Temple and Schur bounds for Cr₂Fe₂ as a butterfly

Sites 1, 2 are Cr³⁺ (s = 3/2); sites 3, 4 are Fe³⁺ (s = 5/2). H = Σ J Sᵢ·Sⱼ over 5 bonds (model values, cm⁻¹):
J = 12 on 2–3
J = 10 on 1–3, 1–4, 2–4
J = 8 on 1–2
Bound E(S), the lowest energy of total spin S, and find the ground state's spin.

Bounds are rounded outwards (lower ones down, upper ones up), and the squared elements w and the terms of Schur's sum are rounded up. Errors and differences come from the printed numbers.

With S(…) summing spins, H is H₀ = 8 S₁·S₂ + 10 S(1,2)·S(3,4) plus V = 2 S₂·S₃. If S(1,2) and S(3,4) have spins a and b, H₀ has Kambe's levels ε = −a(a+1) − 5 b(b+1) + 5 S(S+1) − 30. Also 2 S₂·S₃ ≥ −2×(3/2)×(5/2 + 1) = −10.5.

By Weyl, a sector's nth level is at least its nth ε − 10.5; ρ is this bound for n = 2. Its first Kambe state has ⟨H⟩ = η ≥ E, where each bond of V adds J × projection factors × the dot product of the groups it joins. V's squared elements w to other states follow from 6j symbols, and only nonzero ones are listed. Temple gives E ≥ η − Σw/(ρ − η) if η < ρ. The Schur complement gives E ≥ L if L < ρ and Σ w/(ε − 10.5 − L) ≤ η − L.

S = 2, 14 multiplets: (a, b) = (3, 5) at ε = −162, (3, 4) at −112, (2, 4) at −106, (3, 3) at −72, …
  η = −162 + 2×(1/2)×(1/2)×(−18) = −171, and ρ = −122.5.
  To (3, 4) at −112: w = 2²×11/24 < 1.8334
  To (2, 4) at −106: w = 2²×55/48 < 4.5834
  Temple: E ≥ −171 − 6.4168/48.5 ≥ −171.133.
  Schur: L = −171.122 works, as 1.8334/48.622 + 4.5834/54.622 ≤ 0.03771 + 0.08392 = 0.12163 ≤ 0.122.

S = 1, 10 multiplets: (a, b) = (3, 4) at ε = −132, (3, 3) at −92, (2, 3) at −86, (3, 2) at −62, …
  η = −132 + 2×(1/2)×(1/2)×(−15) = −139.5, and ρ = −102.5.
  To (3, 3) at −92: w = 2²×15/28 < 2.143
  To (2, 3) at −86: w = 2²×15/7 < 8.572
  Temple: E ≥ −139.5 − 10.715/37 ≥ −139.790.
  Schur: L = −139.756 works, as 2.143/37.256 + 8.572/43.256 ≤ 0.0576 + 0.1982 = 0.2558 ≤ 0.256.

S = 3, 15 multiplets: (a, b) = (3, 5) at ε = −132, (2, 5) at −126, (3, 4) at −82, (2, 4) at −76, …
  η = −132 + 2×(1/2)×(1/2)×(−15) = −139.5, and ρ = −136.5.
  To (2, 5) at −126: w = 2²×9/8 = 4.5
  To (3, 4) at −82: w = 2²×25/24 < 4.167
  To (2, 4) at −76: w = 2²×11/12 < 3.667
  Temple: E ≥ −139.5 − 12.334/3 ≥ −143.612, worse than Weyl's −142.5.
  Schur: L = −140.721 works, as 4.5/4.221 + 4.167/48.221 + 3.667/54.221 ≤ 1.0661 + 0.0865 + 0.0677 = 1.2203 ≤ 1.221.

Diagonalization certifies −171.108616 ≤ E(2) ≤ −171.108615. Errors from that upper end, relative to η − E ≈ −171 + 171.108615 = 0.108615, with Schur and Ritz keeping the lowest Kambe states exactly:
  Weyl: ≥ −172.5 (1281%)
  Temple: ≥ −171.133 (22%)
  1 state: ≥ −171.122 (12%), ≤ −171 (100%)
  2 states: ≥ −171.1158 (6.6%), ≤ −171.034 (69%)
  3 states: ≥ −171.108651 (0.033%), ≤ −171.10828 (0.31%)
  5 states: ≥ −171.108628 (0.012%), ≤ −171.10846 (0.14%)
Second-order perturbation theory, −171 − 1.8334/50 − 4.5834/56 ≈ −171.1185, is too low by 9.1% of η − E.

For other spins Weyl gives E(0) ≥ −112.5 from (3, 3), E(4) ≥ −102.5 from (3, 5), E(5) ≥ −52.5 from (3, 5), and no less for the rest. So S = 2 is lowest, by between −140.721 + 171.108615 = 30.387615 and −139.5 + 171.108616 = 31.608616 cm⁻¹.